8 + 6 unequal charges on the sphere S² with the Yukawa repulsion exp(−2r)/r

14 classical particles lie on the unit sphere in ℝ³: 8 of kind A with charge q = 1 and 6 of kind B with charge q = 3. A pair at chord distance r has the energy qq′ times exp(−2r)/r. Enclose the lowest total energy E₀.

Bounds are rounded outwards (lower ones down, upper ones up). Unless stated otherwise, gaps come from the printed bounds.

Write exp(−2r)/r as f(t), with t = x·y = 1 − r²/2. The zonal polynomials of S² are P₁ = t, P₂ = (3t² − 1)/2, P₃ = (5t³ − 3t)/2, P₄ = (35t⁴ − 30t² + 3)/8, … By the addition theorem, Σ_ij z_i z_j P_k(t_ij) ≥ 0 for any weights z.

First take z = q. Then any h = Σ c_k P_k ≤ f with c₁, c₂, … ≥ 0 gives E₀ ≥ [676c₀ − 62h(1)]/2, as Σq = 26 and Σq² = 62. That is the Delsarte–Yudin problem for M = 338/31 ≈ 10.903 equal particles. If their low multipoles vanished, a particle's partners would have Σ t^j = M⟨t^j⟩ − 1, with the uniform average ⟨t^j⟩, that is −1, 2.6344, −1, 1.1806, −1, … The best h of degree m touches f at the nodes t of their Gauss or Radau rule, with weights w, and proves 31 Σ w f. The table uses the unrounded t and w.
m | t (w) | f(t) | lower bound
1 | −0.101 (9.9) | 0.03465 | 10.63
2 | −1 (2.38), 0.184 (7.52) | 0.009158, 0.06076 | 14.84
3 | −0.653 (4.52), 0.363 (5.38) | 0.01450, 0.09265 | 17.48
4 | −1 (0.79), −0.494 (4.33), 0.405 (4.78) | 0.009158, 0.01823, 0.1034 | 17.98

A single h touches f at the same t for all pairs, whatever their charges. Instead give pairs of the kinds a and b their own h_ab = c_ab + Σ G_k[a, b] P_k ≤ f. If the matrices G_k are positive semidefinite, each multipole term T_k = ½ Σ_ij q_i q_j G_k[a_i, a_j] P_k(t_ij) is nonnegative, and E is a constant plus Σ_pairs qq′(f − h_ab) + Σ T_k. A certificate of degree 4, checked in interval arithmetic, is
h_AA = 0.112246 + 0.23283 P₁ + 0.20985 P₂ + 0.14201 P₃ + 0.0619 P₄
h_AB = 0.101233 + 0.18362 P₁ + 0.14446 P₂ + 0.07584 P₃ + 0.02292 P₄
h_BB = 0.087147 + 0.14482 P₁ + 0.09945 P₂ + 0.04111 P₃ + 0.00849 P₄
The G_k pass an exact positivity test, with determinants 2.1×10⁻⁶, 8.9×10⁻⁷, 8.6×10⁻⁵, 2.0×10⁻⁷. The constant is qq′c_ab for each pair, less ½q² Σ_k G_k[a, a] for each particle:
E₀ ≥ 28 × 0.112246 + 144 × 0.101233 + 135 × 0.087147 − 4 × 0.64659 − 27 × 0.29387 = 18.964435.

Semidefinite programs give the best certificates. The middle columns are the dual optimum's nearest shell with at least 0.05 partners, as t (partners), and are uncertified.
degree | A around A | A around B | B around B | lower bound | seconds
1 | 0.007 (7) | −0.071 (8) | −0.154 (5) | 10.71 | 0.05
2 | 0.337 (6.02) | 0.226 (5.62) | 0.101 (4.04) | 15.08 | 0.07
4 | 0.658 (3.12) | 0.476 (3.4) | 0.262 (2.93) | 18.966 | 0.1
5 | 0.701 (2.08) | 0.492 (3.76) | 0.25 (2.7) | 19.188 | 0.1
6 | 0.693 (1.75) | 0.505 (3.9) | 0.265 (2.35) | 19.261 | 0.2
10 | 0.686 (1.31) | 0.511 (4.25) | 0.296 (1.75) | 19.3190 | 0.4
18 | 0.687 (1.3) | 0.511 (4.25) | 0.295 (1.75) | 19.3196 | 0.6

The best of 800 numerical descents (point group C2v) has its nearest pairs in these ranges (up to four in a row).
pairs | t (partners) | energy of all such pairs
A around A | 0.71 to 0.68 (1.5), 0.61 (0.25), 0.23 (0.25), 0.07 (1) | 2.4509
A around B | 0.58 to 0.47 (3.67), −0.22 to −0.26 (1.67), −0.56 (0.67), −0.66 to −0.72 (1.67) | 10.9782
B around B | 0.35 (0.67), 0.28 to 0.22 (1.67), −0.31 (0.67), −0.46 (1.33) | 5.9850
So 19.3196 ≤ E₀ ≤ 19.4141. Relative to the upper bound, the gap is 7.4% with a single h of degree 4, and with matrices 45% at degree 1, 22% at 2, 2.3% at 4, 1.2% at 5, 0.79% at 6, 0.49% at 10 and 0.49% at 18.

From unrounded values, the last gap comes from f − h on AB pairs (22%), T₄ (17%), f − h on BB pairs (15%), T₂ (10%) and other terms, each no larger (36% in all). In the degree-18 certificate, the top eigenvectors of G₁, G₂, …, times the charges, weight a B 2.24, 1.91, 1.46, 0.91, 0.23, −0.67, −2.01 times as much as an A, against the charge ratio 3.